A ring of 16 squares around 1/3 of a flux quantum

· · · · A · ·
· B C D E F G
H I ○ ○ ○ J ·
K L M N O P ·

A flux f = 1/3 threads the hole ○, and the lettered unit squares are field-free, with Neumann walls. Bound the lowest eigenvalue λ₁ of the continuum magnetic Laplacian.

Bounds, including those on the difference between two levels, are rounded outwards (lower ones down, upper ones up). Gaps and that difference come from the printed bounds.

For an upper bound, let ψ have constant modulus, and let its phase change only across the strips from the hole to the outside: C, D, J, M, N and O of length 1; AE and HI of length 2. They add like resistors, to Σ1/length = 7, so λ₁ ≤ (2π/3)²/(16×7) ≤ 0.0392.

From below, split ψ into its means on the squares and a remainder, which costs at least π². That gives 1/λ₁ ≤ 1/a + 1/π², where a is the lowest level of the squares' graph Laplacian, with the phase 2π/3 on LM. Less 0.023, that matrix has these Gaussian pivots:

square | neighbours | diagonal | pivot
A | E | 0.977 | 0.977
B | C I | 1.977 | 1.977
C | B D | 1.977 | 1.471
D | C E | 1.977 | 1.297
E | A D F | 2.977 | 1.183
F | E G J | 2.977 | 2.131
G | F | 0.977 | 0.508
H | I K | 1.977 | 1.977
I | B H L | 2.977 | 1.596
J | F P | 1.977 | 1.049
K | H L | 1.977 | 1.307
L | I K M | 2.977 | 0.992
M | L N | 1.977 | 0.969
N | M O | 1.977 | 0.945
O | N P | 1.977 | 0.919
P | J O | 1.977 | 0.00021

All 16 are positive, so a > 0.023 and λ₁ ≥ 0.0229. On Crouzeix–Raviart triangles of diameter h:

h | edges | Liu's bound | linear Ritz | gap/Ritz | time
1 | 111 | 0.0250 | 0.0304 | 18% | 10 ms
1/2 | 414 | 0.0264 | 0.0286 | 7.7% | 30 ms
1/4 | 1596 | 0.02701 | 0.02787 | 3.1% | 50 ms
1/8 | 6264 | 0.02726 | 0.02761 | 1.3% | 0.2 s

Given Liu's bound on a higher level, Lehmann–Goerisch with quartic elements encloses two.

f | graph bound | given | λ₁ | λ₂ | strips' bound
1/10 | 0.00208 | λ₃ ≥ 0.339 | 0.002502 to 0.002503 | 0.1689 to 0.1690 | π²/2800 ≤ 0.00353
1/5 | 0.00835 | λ₃ ≥ 0.371 | 0.009973 to 0.009974 | 0.1438 to 0.1439 | π²/700 ≤ 0.0141
3/10 | 0.0185 | λ₃ ≥ 0.41 | 0.02228 to 0.02229 | 0.1148 to 0.1149 | 9π²/2800 ≤ 0.0318
1/3 | 0.0229 | λ₃ ≥ 0.423 | 0.02742 to 0.02744 | 0.1052 to 0.1053 | π²/252 ≤ 0.0392
2/5 | 0.0326 | λ₃ ≥ 0.446 | 0.03914 to 0.03915 | 0.08687 to 0.08688 | π²/175 ≤ 0.0564
9/20 | 0.0409 | λ₃ ≥ 0.458 | 0.04892 to 0.04893 | 0.07421 to 0.07423 | 81π²/11200 ≤ 0.0714
1/2 | 0.0473 | λ₃ ≥ 0.463 | 0.05638 to 0.05639 | 0.06578 to 0.06580 | π²/112 ≤ 0.0882

At f = 1/2 they avoid crossing by 0.00939 to 0.00942, and the lower quartic state has these probabilities, in percent and uncertified:

   ·    ·    ·    ·  8.1    ·    ·
   · 10.3 10.2  9.2  7.4  5.4  5.3
 9.7  9.1    ○    ○    ○  2.7    ·
 9.1  7.5  4.0  1.1  0.1  0.8    ·